Closed-form bounds for a C₂₄H₁₆ non-Kekulé diradical with five hexagons in the Hubbard model

The molecule is C₂₄H₁₆, with the SMILES [CH2]c1cc2cc3c4c(cccc4c2cc1-c1ccccc1)C=C[CH]3. Its 24 carbons, numbered in that order, have one π orbital each, and the 28 bonds are 1–2–…–21, 22–23–24, 2–15, 4–13, 6–24, 7–12, 8–22 and 16–21. The Hamiltonian is H = −t Σ hᵢⱼ + U Σ nᵢ↑nᵢ↓, where hᵢⱼ = Σσ (c†ᵢσ cⱼσ + h.c.) hops along a bond. Here t = 1 and U = 2, so energies are in units of t.

We bracket E₀, the lowest energy of this finite lattice model with 24 π electrons, from the bond graph and its spectrum. Working figures are rounded, while bounds come from interval arithmetic.

Bounds are rounded outwards (lower ones down, upper ones up), and working figures to the nearest. Gaps and percentages come from the printed bounds.

The graph is bipartite, with the 13 atoms 1, 3, 5, 7, 9, 11, 13, 15, 17, 19, 21, 22 and 24 on one sublattice and 11 on the other, so by Lieb's theorem the ground state has spin 1. Its adjacency matrix A has two zero eigenvalues, and the others are ±x, where y = x² solves y¹¹ − 28y¹⁰ + 337y⁹ − … − 1186 = 0. So x = 2.5464, 2.2854, 1.9935, 1.7569, 1.6480, 1.3210, 1.1454, 1 (three times) and 0.6776. Dropping the repulsion gives E₀ ≥ −2Σx ≥ −32.749.

At half filling the repulsion equals Σ(nᵢ − 1)². Give each atom all of its repulsion and half of each hop. Its d neighbours act as one orbital with hopping √d/2, so that star's lowest energy is 0.5 − √(0.25 + d). With one of degree 1, 14 of degree 2 and nine of degree 3, E₀ ≥ −0.6181 − 14×1.0000 − 9×1.3028 = −26.3433.

Langer and Mattis's bound splits H − 12 by spin, into two copies of Tσ + 0.5Σsᵢ(nᵢσ − ½), where Tσ is one spin's hopping and sᵢ = 2nᵢ,−σ − 1 = ±1 is conserved. With s the diagonal matrix of those signs, each is at least −½tr√(A² + 0.25 − 0.5(As + sA)). Changing sign on one sublattice reverses only the last term, so by concavity it can be dropped:
E₀ ≥ 12 − tr√(A² + 0.25) ≈ 12 − 2(2.5950 + 2.3395 + 2.0552 + 1.8267 + 1.7222 + 1.4125 + 1.2498 + 3×1.1180 + 0.8421) − 2×0.5 = −23.7940, and the certified bound is E₀ ≥ −23.795.

For upper bounds, let the two spins fill the negative levels of −A with opposite staggered potentials ±Δ. At Δ = 0.3, with ω = √(x² + Δ²), each eigenvalue ±x contributes −x²/ω to the hopping energy and Δ/ω to the total staggered moment.

x | eigenvalues | ω | x²/ω | Δ/ω
2.5464 | 2 | 2.564 | 2.529 | 0.117
2.2854 | 2 | 2.305 | 2.266 | 0.130
1.9935 | 2 | 2.016 | 1.971 | 0.149
1.7569 | 2 | 1.782 | 1.732 | 0.168
1.6480 | 2 | 1.675 | 1.621 | 0.179
1.3210 | 2 | 1.355 | 1.288 | 0.221
1.1454 | 2 | 1.184 | 1.108 | 0.253
1.0000 | 6 | 1.044 | 0.958 | 0.287
0.6776 | 2 | 0.741 | 0.620 | 0.405
0.0000 | 2 | 0.300 | 0.000 | 1.000

The hopping energy is −32.018, and the moment per atom is m = 0.2903. Each atom's double occupancy is (1 − mᵢ²)/4, and uneven moments only lower the total, so this spin-density wave's repulsion is at most 12(1 − m²) ≈ 10.989, and E₀ ≤ −21.029. A self-consistent unrestricted determinant reaches −21.185, with |n↑ − n↓| = 0.73 (1), 0.44 (5), 0.42 (3), 0.32 (22, 24), 0.27 (9), 0.26 (11), 0.25 (15), 0.23 (13, 14), 0.22 (2), 0.20 (23), 0.18 (4), 0.17 (6, 10), 0.15 (12), 0.14 (8), 0.13 (7), 0.11 (17, 21), 0.10 (19) and 0.08 (16, 18, 20) on the atoms in brackets.

A product of singlets puts the six-electron ground state on the hexagons {2, 3, 4, 13, 14, 15}, {6, 7, 8, 22, 23, 24} and {16, 17, 18, 19, 20, 21} (at most −5.4094 each) and the two-electron one on 9–10 and 11–12 (1 − √5 = −1.2361 each), and leaves one electron on each of atoms 1 and 5. The other eight bonds average to zero, so E₀ ≤ −18.700.

With the unrestricted determinant, −23.795 ≤ E₀ ≤ −21.185, a gap of 12% of that state's binding energy from separate atoms. The ground state is also a trial state at any other U′, with energy E₀ + (U′ − 2)D, where D = Σ⟨nᵢ↑nᵢ↓⟩. Langer and Mattis's bound is −32.749 at U′ = 0 and −15.130 at U′ = 5.5, so (−15.130 + 21.185)/3.5 ≤ D ≤ (−21.185 + 32.749)/2. The mean double occupancy D/24 therefore lies between 0.072 and 0.241.